# Completing a square for each off-diagonal term: one C–Cl σ bond and one lone pair of chlorofluoromethane

Chlorofluoromethane (CH₂ClF, SMILES FCCl). Bond lengths in Å: C–Cl 1.78. We keep 4 electrons in 3 atom-centred combinations of RHF/def2-SVP orbitals, and freeze the other 30. They are 1 = sp(C→Cl), 2 = sp(Cl→C), 3 = p(Cl).

H = Σ h_pq E_pq + ½ Σ (pq|rs) (E_pq E_rs − δ_qr E_ps), where E_pq = a†_p↑ a_q↑ + a†_p↓ a_q↓. It is defined by these rounded integrals, in units of 10 millihartree, with h_pq = h_qp and (pq|rs) = (qp|rs) = (rs|pq). Any others are zero.
h11 = −163, h22 = −206, h33 = −184, h12 = −40
(11|11) = 76, (11|22) = 43, (11|33) = 32, (22|22) = 65, (22|33) = 51, (33|33) = 53
(12|12) = 2, (23|23) = 4
(11|12) = 3, (22|12) = 3, (33|12) = 1

Proved bounds are rounded outwards, the gaps between them come from the printed numbers, and a number after “at most” is rounded up. Means, estimates and other approximate numbers below are rounded one at a time, so a list of them can miss its exact total in the last digit, and one that shows as zero may just be small. The bounds and gains that are used to compare choices come from unrounded coefficients, so a proof with rounded ones can differ from them. Choices that are combined are tuned again together, so their gains do not simply add.

The aim is to bound the lowest energy E with two up and two down electrons from below, by using the Cauchy–Schwarz inequality to trade every term that moves electrons for terms that only count them.

## A trial state

H is small enough to diagonalize numerically, so we use the ground state and its energy to choose a short trial state, allowing up to nine configurations and 30 determinants in all. For an upper bound, mix these configurations, where |↑↓2⟩ means a†_1↑ a†_2↓ a†_3↑ a†_3↓ acting on the vacuum, and so on:
φ1 = |↑↓2⟩ − |↓↑2⟩
φ2 = |022⟩
φ3 = |202⟩
The determinant |↑↓2⟩ has the energy −163 − 206 − 2·184 + 53 + 43 + 2·32 + 2·51 − 4 = −479. By the Slater–Condon rules, the lower triangle of ⟨φi|H + 479|φj⟩ is
φ1: 4
φ2: −70, 13
φ3: −70, 2, 42
Take ψ = 10 φ1 + 10 φ2 + 7 φ3. Then ⟨ψ|H + 479|ψ⟩ = −19762 and ⟨ψ|ψ⟩ = 349, so E ≤ −479 − 19762/349 ≤ −535.62.

## The terms to pay for

Write a1 = a_1↑ and b1 = a_1↓, x1 = a1†a1 and y1 = b1†b1 for their occupations, x1′ = 1 − x1, and so on. Let D be the part of H that is diagonal in these occupations. The ground state can be taken even or odd under reversing all spins. Then a term and its mirror image have the same mean, so we add their coefficients, and we average over each determinant and its mirror image. Measured from −479, D has the values
|↑2↓⟩ −1, |↑↓2⟩ 0, |022⟩ 13, |2↑↓⟩ 38, |202⟩ 42, |220⟩ 50

The amplitude of a single hop can depend on the other occupations. Wherever the hop can act, we can rewrite it by using x + x′ = 1 and the fixed numbers of electrons: the x′ add up to 1 and the y′ add up to 1. We choose the form whose pieces will be cheapest, which usually means factors that are rarely 1 in ψ:
a2†a1: −80 + 6 y1 + 6 y2 + 2 x3 + 2 y3 becomes −70 y1′ − 70 y2′ − 66 y3′

The rest of H is then Σ t (X + X†), with these terms.

| term | X | t | 2t ⟨X⟩ in ψ |
| --- | --- | --- | --- |
| 1 | a1†b2†b1a2 | 2 | 1.15 |
| 2 | a2†b2†b1a1 | 2 | 0.80 |
| 3 | a2†b3†b2a3 | 4 | 0.00 |
| 4 | a3†b3†b2a2 | 4 | 0.00 |
| 5 | y1′a2†a1 | −70 | −40.11 |
| 6 | y2′a2†a1 | −70 | −28.08 |
| 7 | y3′a2†a1 | −66 | 0.00 |

## Choosing how to factor each term

If X = ±A†B, and α and β are positive with αβ ≥ t², then
α A†A + β B†B + t (X + X†) = (αA ± tB)†(αA ± tB)/α + (β − t²/α) B†B ≥ 0.
So the term can be traded for −α A†A − β B†B, which is diagonal. In a state where these two have the means p and q, the best ratio is α/β = q/p, and the trade costs 2|t| √(pq). We want the factoring with the smallest pq, among those with at most two fermion operators in each factor. To estimate p and q, use ψ, adding 0.001 to the probability of every determinant, without normalizing again, so that none is free.

Term 1, a1†b2†b1a2:
(b2a1)†(b1a2): ⟨x1y2⟩ ≈ 0.291 and ⟨x2y1⟩ ≈ 0.291, which costs about 1.16
−(b1†a1)†(b2†a2): ⟨x1y1′⟩ ≈ 0.2885 and ⟨x2y2′⟩ ≈ 0.2885, which costs about 1.15
(a2†a1)†(b2†b1): ⟨x1x2′⟩ ≈ 0.430 and ⟨y1y2′⟩ ≈ 0.430, which costs about 1.72
(b1†b2)†(a1†a2): ⟨y1′y2⟩ ≈ 0.576 and ⟨x1′x2⟩ ≈ 0.576, which costs about 2.30
−(a2†b2)†(a1†b1): ⟨x2′y2⟩ ≈ 0.2885 and ⟨x1′y1⟩ ≈ 0.2885, which costs about 1.15
(a2†b1†)†(a1†b2†): ⟨x2′y1′⟩ ≈ 0.288 and ⟨x1′y2′⟩ ≈ 0.288, which costs about 1.15
Take (a2†b1†)†(a1†b2†).

Term 4, a3†b3†b2a2:
(b3a3)†(b2a2): ⟨x3y3⟩ ≈ 1.004 and ⟨x2y2⟩ ≈ 0.291, which costs about 4.32
−(b2†a3)†(b3†a2): ⟨x3y2′⟩ ≈ 0.429 and ⟨x2y3′⟩ ≈ 0.002, which costs about 0.23
(a2†a3)†(b3†b2): ⟨x2′x3⟩ ≈ 0.430 and ⟨y2y3′⟩ ≈ 0.003, which costs about 0.29
(b2†b3)†(a3†a2): ⟨y2′y3⟩ ≈ 0.430 and ⟨x2x3′⟩ ≈ 0.003, which costs about 0.29
−(a2†b3)†(a3†b2): ⟨x2′y3⟩ ≈ 0.429 and ⟨x3′y2⟩ ≈ 0.002, which costs about 0.23
(a2†b2†)†(a3†b3†): ⟨x2′y2′⟩ ≈ 0.1414 and ⟨x3′y3′⟩ ≈ 0.0010, which costs about 0.10
Take (a2†b2†)†(a3†b3†).

Term 5, y1′a2†a1:
(b1†a2)†(b1†a1): ⟨x2y1′⟩ ≈ 0.2885 and ⟨x1y1′⟩ ≈ 0.2885, which costs about 40.39
−(a1†b1†)†(a2†b1†): ⟨x1′y1′⟩ ≈ 0.2875 and ⟨x2′y1′⟩ ≈ 0.2875, which costs about 40.25
(y1′)†(a2†a1): ⟨y1′⟩ ≈ 0.576 and ⟨x1x2′⟩ ≈ 0.430, which costs about 69.67
(a1†a2)†(y1′): ⟨x1′x2⟩ ≈ 0.5761 and ⟨y1′⟩ ≈ 0.5761, which costs about 80.65
Take −(a1†b1†)†(a2†b1†).

Term 6, y2′a2†a1:
(b2†a2)†(b2†a1): ⟨x2y2′⟩ ≈ 0.2885 and ⟨x1y2′⟩ ≈ 0.1424, which costs about 28.38
−(a1†b2†)†(a2†b2†): ⟨x1′y2′⟩ ≈ 0.2875 and ⟨x2′y2′⟩ ≈ 0.1414, which costs about 28.23
(y2′)†(a2†a1): ⟨y2′⟩ ≈ 0.4299 and ⟨x1x2′⟩ ≈ 0.4299, which costs about 60.19
(a1†a2)†(y2′): ⟨x1′x2⟩ ≈ 0.576 and ⟨y2′⟩ ≈ 0.430, which costs about 69.67
Take −(a1†b2†)†(a2†b2†).

Term 7, y3′a2†a1:
(b3†a2)†(b3†a1): ⟨x2y3′⟩ ≈ 0.002 and ⟨x1y3′⟩ ≈ 0.002, which costs about 0.26
−(a1†b3†)†(a2†b3†): ⟨x1′y3′⟩ ≈ 0.001 and ⟨x2′y3′⟩ ≈ 0.001, which costs about 0.13
(y3′)†(a2†a1): ⟨y3′⟩ ≈ 0.003 and ⟨x1x2′⟩ ≈ 0.430, which costs about 4.74
(a1†a2)†(y3′): ⟨x1′x2⟩ ≈ 0.576 and ⟨y3′⟩ ≈ 0.003, which costs about 5.49
Take −(a1†b3†)†(a2†b3†).

## Balancing the squares

Factor the other terms by the same rule. The bound will be the lowest value of what is left of D, so no determinant may be lowered too far. Each proof is tuned with a small margin for rounding and a slight preference for small α and β, which can lower its bound a little. With the ratios that suit ψ, |↑↓2⟩ would be left at about −61.5. Shifting the ratios numerically, to make the lowest value as high as possible, gives these.

| term | t | X | α A†A | β B†B | slack in ψ |
| --- | --- | --- | --- | --- | --- |
| 1 | 2 | (a2†b1†)†(a1†b2†) | 2 x2′y1′ | 2 x1′y2′ | 2.29 |
| 2 | 2 | (a1†b1†)†(a2†b2†) | 1.45 x1′y1′ | 2.76 x2′y2′ | 1.61 |
| 3 | 4 | (a3†b2†)†(a2†b3†) | 4 x3′y2′ | 4 x2′y3′ | 0.00 |
| 4 | 4 | (a2†b2†)†(a3†b3†) | 0.15 x2′y2′ | 110 x3′y3′ | 0.02 |
| 5 | −70 | −(a1†b1†)†(a2†b1†) | 72.1 x1′y1′ | 67.97 x2′y1′ | 0.02 |
| 6 | −70 | −(a1†b2†)†(a2†b2†) | 49.25 x1′y2′ | 99.5 x2′y2′ | 0.00 |
| 7 | −66 | −(a1†b3†)†(a2†b3†) | 66 x1′y3′ | 66 x2′y3′ | 0.00 |

What is left of D is
|↑2↓⟩ −34, |↑↓2⟩ −60.61, |022⟩ −60.55, |2↑↓⟩ 1, |202⟩ −60.41, |220⟩ −60
Its lowest value gives E ≥ −479 − 60.61 = −539.61. That is at most 3.99 below the upper bound. The slacks in the table account for 3.94, and determinants that are left above the lowest for 0.05.

## Looking for better squares

No ratios can do much better with these squares, because they can't rule out a mixture of determinants with about these probabilities, each including its mirror image, in which the terms lower the energy by as much as the squares allow:
|↑↓2⟩ 0.582, |022⟩ 0.274, |202⟩ 0.144, |220⟩ 0.00019
These are rounded, and any under 0.000001 are left out, so they may not add up to exactly 1.

A new square can help only if it rules that mixture out.
- Another factoring can help only if its pq is smaller for the mixture.
- Putting 1 = a†a + aa† between A† and B, for any spin orbital, gives factors with one more fermion operator, which lower fewer determinants.
- A square of two products lets its term lower the energy, whatever its sign in ψ. If the term doesn't really lower the energy, add a third product that cancels the other two on ψ. Its cross terms change other terms' coefficients.

For each term, we scan all the other factorings, and all the ways to insert 1 just once in its present factoring, to find which cost least for the mixture. We also scan the terms' factors for a third product that cancels well. The candidates are the most promising few of each kind, judged by their costs and by the terms' signs in ψ.

With the best unrounded ratios, the squares so far give about −539.56. Here are the candidates that the scan picks, with costs from the unrounded probabilities, and each with the rise from that when all the ratios are balanced again (computed, not proved).
1. Factor some of term 1 as −(b1†a1)†(b2†a2). Its cost for the mixture goes from 1.16 to 1.16. Rise: 0.00.
2. Square a2†b1† + a1†b2† + 2 a1†b1† for term 1. That term's full cost for the mixture is 1.16, and it contributes 1.15 in ψ. Rise: 2.30.
3. Factor some of term 2 as −(b1†a2)†(b2†a1). Its cost for the mixture goes from 0.79 to 0.79. Rise: 0.00.
4. Square a1†b1† + a2†b2† + 1.7 a1†b2† for term 2. That term's full cost for the mixture is 0.79, and it contributes 0.80 in ψ. Rise: 1.56.
5. Square a1†b2† + a2†b2† + 0.3 a1†b1† for term 6. That term's full cost for the mixture is 28.62, and it contributes −28.08 in ψ. Rise: 1.56.
We add them in turn, largest rise first, and keep up to four that each gain more than 0.03 plus 6% of the gap to the upper bound, both alone and on top of those already kept. If together they close less than 15% of that gap, we keep none.
Take candidates 2 and 4, for a bound of about −535.65.

We scan again, and try three candidates, but none raises the bound by as much as 0.01 (computed, not proved).

## The improved proof

With |A|² = A†A, subtract
2|a2†b1† + a1†b2† + 2 a1†b1†|², which takes 2 x2′y1′ + 2 x1′y2′ + 8 x1′y1′ from D
14.7|a1†b1† + a2†b2† + 1.7 a1†b2†|², which takes 14.7 x1′y1′ + 14.7 x2′y2′ + 42.483 x1′y2′ from D
That leaves t = 0 for term 1, t = −12.7 for term 2, t = −37.01 for term 5 and t = −45.01 for term 6.

| term | t | X | α A†A | β B†B | slack in ψ |
| --- | --- | --- | --- | --- | --- |
| 2 | −12.7 | (a1†b1†)†(a2†b2†) | 8.97 x1′y1′ | 18 x2′y2′ | 0.00 |
| 3 | 4 | (a3†b2†)†(a2†b3†) | 4 x3′y2′ | 4 x2′y3′ | 0.00 |
| 4 | 4 | (a2†b2†)†(a3†b3†) | 0.16 x2′y2′ | 106 x3′y3′ | 0.02 |
| 5 | −37.01 | −(a1†b1†)†(a2†b1†) | 38 x1′y1′ | 36.05 x2′y1′ | 0.01 |
| 6 | −45.01 | −(a1†b2†)†(a2†b2†) | 30.89 x1′y2′ | 65.6 x2′y2′ | 0.01 |
| 7 | −66 | −(a1†b3†)†(a2†b3†) | 65.91 x1′y3′ | 66.1 x2′y3′ | 0.00 |

What is left of D is
|↑2↓⟩ −33.955, |↑↓2⟩ −56.7115, |022⟩ −56.67, |2↑↓⟩ 0.95, |202⟩ −56.46, |220⟩ −56
Its lowest value gives E ≥ −479 − 56.7115 = −535.7115. That is at most 0.10 below the upper bound. The slacks in the table account for 0.04, the squares of three products for 0.00, and determinants that are left above the lowest for 0.05. Rounding accounts for the remaining 0.01.

## Result

So, rounding outwards, −535.72 ≤ E ≤ −535.62 is proved for this Hamiltonian. The window is 0.10 wide (about 1.0 millihartree), against the 55.62 by which the upper bound lies below the lowest determinant. Diagonalizing in floating point gives E ≈ −535.65, which isn't part of the proof.